Density-matrix bounds for protonated hydrogen cyanide (HCNH⁺) as the orbital space grows

The model geometry is linear, with these bond lengths in Å: C–N 1.14; C–H1 1.10; N–H2 1.02. H(M) is the Coulomb Hamiltonian of 10 electrons in the 5 highest filled orbitals of restricted Hartree–Fock/cc-pVDZ and the first M − 5 of their MP2 natural virtual orbitals, with 2 inner orbitals (2 a₁) kept full. This finite model is defined by its integrals in double precision, and its lower bounds say nothing about the continuum.

Orbitals (C2v labels; main atomic weights):
1 (a₁): σ(C–N); N 2s 49%, C 2s 22%
2 (a₁): σ(C–N, N–H2); N 2p 48%, H2 1s 20%, C 2s 13%
3 (a₁): σ(C–H1); C 2p 40%, H1 1s 28%, C 2s 15%
4 (b₁), 5 (b₂): π(C–N); N 2p 62%, C 2p 37%
6 (b₁), 7 (b₂): π*(C–N); C 2p 61%, N 2p 36%
8 (a₁): σ*(C–N); C 2s 40%, N 2s 27%, C 2p 12%
9 (a₁): σ*(N–H2); H2 1s 55%, N 2p 13%
10 (a₁): σ*(C–H1); H1 1s 46%, C 2p 20%, non-valence 16%

E(M) is its lowest singlet eigenvalue, in millihartree (mEh) from the Hartree–Fock determinant Φ, at −93.1674 hartree. How tight are the lower bounds at M = 7, 8, 9 and 10, and does a bound for one space hold in the next?

Energy bounds are rounded outwards (lower ones down, upper ones up), and the tabulated MP2, CCSD and CCSD(T) energies towards E. The gaps and percentages that follow come from the printed numbers.

⟨H⟩ is linear in the one- and two-electron density matrices (the moments), so its minimum under conditions that every state obeys is a lower bound, here certified in interval arithmetic. The minimizing moments are called the optimum. With annihilators a, occupations n = a†a and their total N, ⟨B†B⟩ ≥ 0 for any linear combination B of monomials aa (D), a†a† (Q) or a†a (G). For aaa (T1) or a†aa (T2), the three-electron terms cancel in ⟨B†B + BB†⟩ ≥ 0. The moments are spin-invariant, and obey the sum rules ⟨X(N − 10)⟩ = ⟨XS_z⟩ = 0 for X = 1 or a†a.

The MP2 occupations of orbitals 6 to 10 are 0.053, 0.053, 0.020, 0.015, 0.010. Full CI gives the trial states Ψ, which are numerically exact.
M | determinants | totally symmetric singlet functions | distinct moments | E ≤
7 | C(7,5)² = 441 | 60 | 209 | −81.800
8 | C(8,5)² = 3,136 | 328 | 352 | −120.310
9 | C(9,5)² = 15,876 | 1,436 | 570 | −142.573
10 | C(10,5)² = 63,504 | 5,180 | 890 | −163.511

Lower bounds, each with its gap over the correlation energy −E(M) and its seconds:
M | DQ | DQG | DQG+T1 | DQG+T1+T2
7 | −289 (253%, 0.05) | −84.62 (3.4%, 0.1) | −84.03 (2.7%, 0.2) | −82.479 (0.83%, 1.0)
8 | −614 (410%, 0.09) | −128.50 (6.8%, 0.2) | −125.30 (4.1%, 0.4) | −121.028 (0.60%, 2.2)
9 | −958 (572%, 0.3) | −163.3 (15%, 0.4) | −151.07 (6.0%, 1) | −143.502 (0.65%, 7.1)
10 | −2518 (1440%, 0.9) | −192.8 (18%, 1.3) | −173.98 (6.4%, 3.0) | −164.623 (0.68%, 26)

At M = 7 (moments are uncertified), the DQG optimum violates T1, for example on orbitals 4, 5 [π(C–N)] and 6, 7 [π*(C–N)]. Take B₁ = a₆↑a₅↓a₅↑ and B₂ = a₇↓a₅↑a₄↑ (braces are anticommutators).
rounded mean of | Ψ | DQG
{B₁†, B₁} = n₅↑n₅↓n₆↑ + (1−n₅↑)(1−n₅↓)(1−n₆↑) = 1 − n₅↑ − n₅↓ − n₆↑ + n₅↑n₅↓ + n₅↑n₆↑ + n₅↓n₆↑ | 0.03034 | 0.03318
{B₂†, B₂} = n₄↑n₅↑n₇↓ + (1−n₄↑)(1−n₅↑)(1−n₇↓) | 0.00778 | 0.00658
{B₁†, B₂} = −[n₅↑ + (1−n₅↑)]a†₅↓a†₆↑a₇↓a₄↑ = −a†₅↓a†₆↑a₇↓a₄↑ | 0.01415 | 0.01522
In the last column the cross term's size exceeds the Cauchy–Schwarz limit √(0.03318×0.00658) = 0.01478. For B = B₁ − 2B₂, ⟨B†B + BB†⟩ = 0.03318 + 4×0.00658 − 4×0.01522 = −0.00138, against 0.00486 in Ψ. Alone, this 2×2 block gains next to nothing.

At M = 7, the DQG optimum violates T2, for example on orbitals 4, 5 [π(C–N)] and 6 [π*(C–N)]. Take B₁ = a†₅↓a₅↑a₄↑ and B₂ = a†₆↓a₆↑a₄↑.
rounded mean of | Ψ | DQG
{B₁†, B₁} = n₄↑n₅↑(1−n₅↓) + (1−n₄↑)(1−n₅↑)n₅↓ = n₅↓ + n₄↑n₅↑ − n₄↑n₅↓ − n₅↑n₅↓ | 0.0069 | 0.0061
{B₂†, B₂} = n₄↑n₆↑(1−n₆↓) + (1−n₄↑)(1−n₆↑)n₆↓ | 0.0012 | 0.0014
{B₁†, B₂} = [n₄↑ + (1−n₄↑)]a†₅↑a†₆↓a₆↑a₅↓ = a†₅↑a†₆↓a₆↑a₅↓ | 0.0028 | 0.0042
In the last column the cross term's size exceeds the Cauchy–Schwarz limit √(0.0061×0.0014) = 0.0029. For B = B₁ − 2B₂, ⟨B†B + BB†⟩ = 0.0061 + 4×0.0014 − 4×0.0042 = −0.0051, against 0.0005 in Ψ. Alone, this 2×2 block gives E ≥ −84.58, closing 1.4% of the gap.

At M = 8, the DQG optimum violates T1, for example on orbitals 1 [σ(C–N)], 4, 5 [π(C–N)], 6, 7 [π*(C–N)] and 8 [σ*(C–N)]. Take B₁ = a₅↑a₄↑a₁↑, B₂ = a₈↑a₇↑a₄↑ and B₃ = a₇↑a₆↑a₁↑.
rounded mean of | Ψ | DQG
{B₁†, B₁} = n₁↑n₄↑n₅↑ + (1−n₁↑)(1−n₄↑)(1−n₅↑) = 1 − n₁↑ − n₄↑ − n₅↑ + n₁↑n₄↑ + n₁↑n₅↑ + n₄↑n₅↑ | 0.94223 | 0.93553
{B₂†, B₂} = n₄↑n₇↑n₈↑ + (1−n₄↑)(1−n₇↑)(1−n₈↑) | 0.02252 | 0.02585
{B₃†, B₃} = n₁↑n₆↑n₇↑ + (1−n₁↑)(1−n₆↑)(1−n₇↑) | 0.00734 | 0.00698
{B₁†, B₂} = −[n₄↑ + (1−n₄↑)]a†₁↑a†₅↑a₈↑a₇↑ = −a†₁↑a†₅↑a₈↑a₇↑ | 0.01430 | 0.00982
{B₁†, B₃} = [n₁↑ + (1−n₁↑)]a†₄↑a†₅↑a₇↑a₆↑ = a†₄↑a†₅↑a₇↑a₆↑ | −0.05008 | −0.05551
{B₂†, B₃} = −[n₇↑ + (1−n₇↑)]a†₄↑a†₈↑a₆↑a₁↑ = −a†₄↑a†₈↑a₆↑a₁↑ | −0.00945 | −0.01098
For B = B₁ + 6B₂ + 15B₃, the last column gives ⟨B†B + BB†⟩ = 0.93553 + 36×0.02585 + 225×0.00698 + 12×0.00982 − 30×0.05551 − 180×0.01098 = −0.08723, against 0.37265 in Ψ. Alone, this 3×3 block gives E ≥ −128.48, closing 0.2% of the gap.

At M = 8, the DQG optimum violates T2, for example on orbitals 1 [σ(C–N)], 4, 5 [π(C–N)], 6, 7 [π*(C–N)] and 8 [σ*(C–N)]. Take B₁ = a†₆↓a₅↑a₁↑, B₂ = a†₄↓a₈↑a₅↑ and B₃ = a†₄↓a₇↑a₁↑.
rounded mean of | Ψ | DQG
{B₁†, B₁} = n₁↑n₅↑(1−n₆↓) + (1−n₁↑)(1−n₅↑)n₆↓ = n₆↓ + n₁↑n₅↑ − n₁↑n₆↓ − n₅↑n₆↓ | 0.9467 | 0.9423
{B₂†, B₂} = (1−n₄↓)n₅↑n₈↑ + n₄↓(1−n₅↑)(1−n₈↑) | 0.0207 | 0.0222
{B₃†, B₃} = n₁↑(1−n₄↓)n₇↑ + (1−n₁↑)n₄↓(1−n₇↑) | 0.0100 | 0.0093
{B₁†, B₂} = −[n₅↑ + (1−n₅↑)]a†₁↑a†₄↓a₈↑a₆↓ = −a†₁↑a†₄↓a₈↑a₆↓ | 0.0377 | 0.0447
{B₁†, B₃} = −[n₁↑ + (1−n₁↑)]a†₄↓a†₅↑a₇↑a₆↓ = −a†₄↓a†₅↑a₇↑a₆↓ | 0.0782 | 0.0871
{B₂†, B₃} = [(1−n₄↓) + n₄↓]a†₅↑a†₈↑a₇↑a₁↑ = a†₅↑a†₈↑a₇↑a₁↑ | 0.0095 | 0.0110
For B = B₁ + 4B₂ − 11B₃, the last column gives ⟨B†B + BB†⟩ = 0.9423 + 16×0.0222 + 121×0.0093 + 8×0.0447 − 22×0.0871 − 88×0.0110 = −0.1038, against 0.2331 in Ψ. Alone, this 3×3 block gives E ≥ −128.47, closing 0.4% of the gap.

The best bounds enclose the fall in E at each step. The last two columns name the first trial state that lies below the smaller space's lower bound.
step | at least | at most | undercuts DQG | undercuts DQ
7 → 8 | −82.479 − (−120.310) = 37.831 | −81.800 − (−121.028) = 39.228 | M = 8 | none here
8 → 9 | −121.028 − (−142.573) = 21.545 | −120.310 − (−143.502) = 23.192 | M = 9 | none here
9 → 10 | −143.502 − (−163.511) = 20.009 | −142.573 − (−164.623) = 22.05 | M = 10 | none here
So a bound does not carry over: the best one for M = 7, 8 or 9 is provably false in the next space.

Floating-point approximations, and the side of E(M) on which the bounds put them:
M | MP2 | CCSD | CCSD(T)
7 | −70.0 above | −80.53 above | −81.15 above
8 | −111.8 above | −118.45 above | −119.24 above
9 | −132.8 above | −140.5 above | −141.35 above
10 | −150.4 above | −161.2 above | −162.18 above
With all 31 virtual orbitals, MP2 gives −279.6.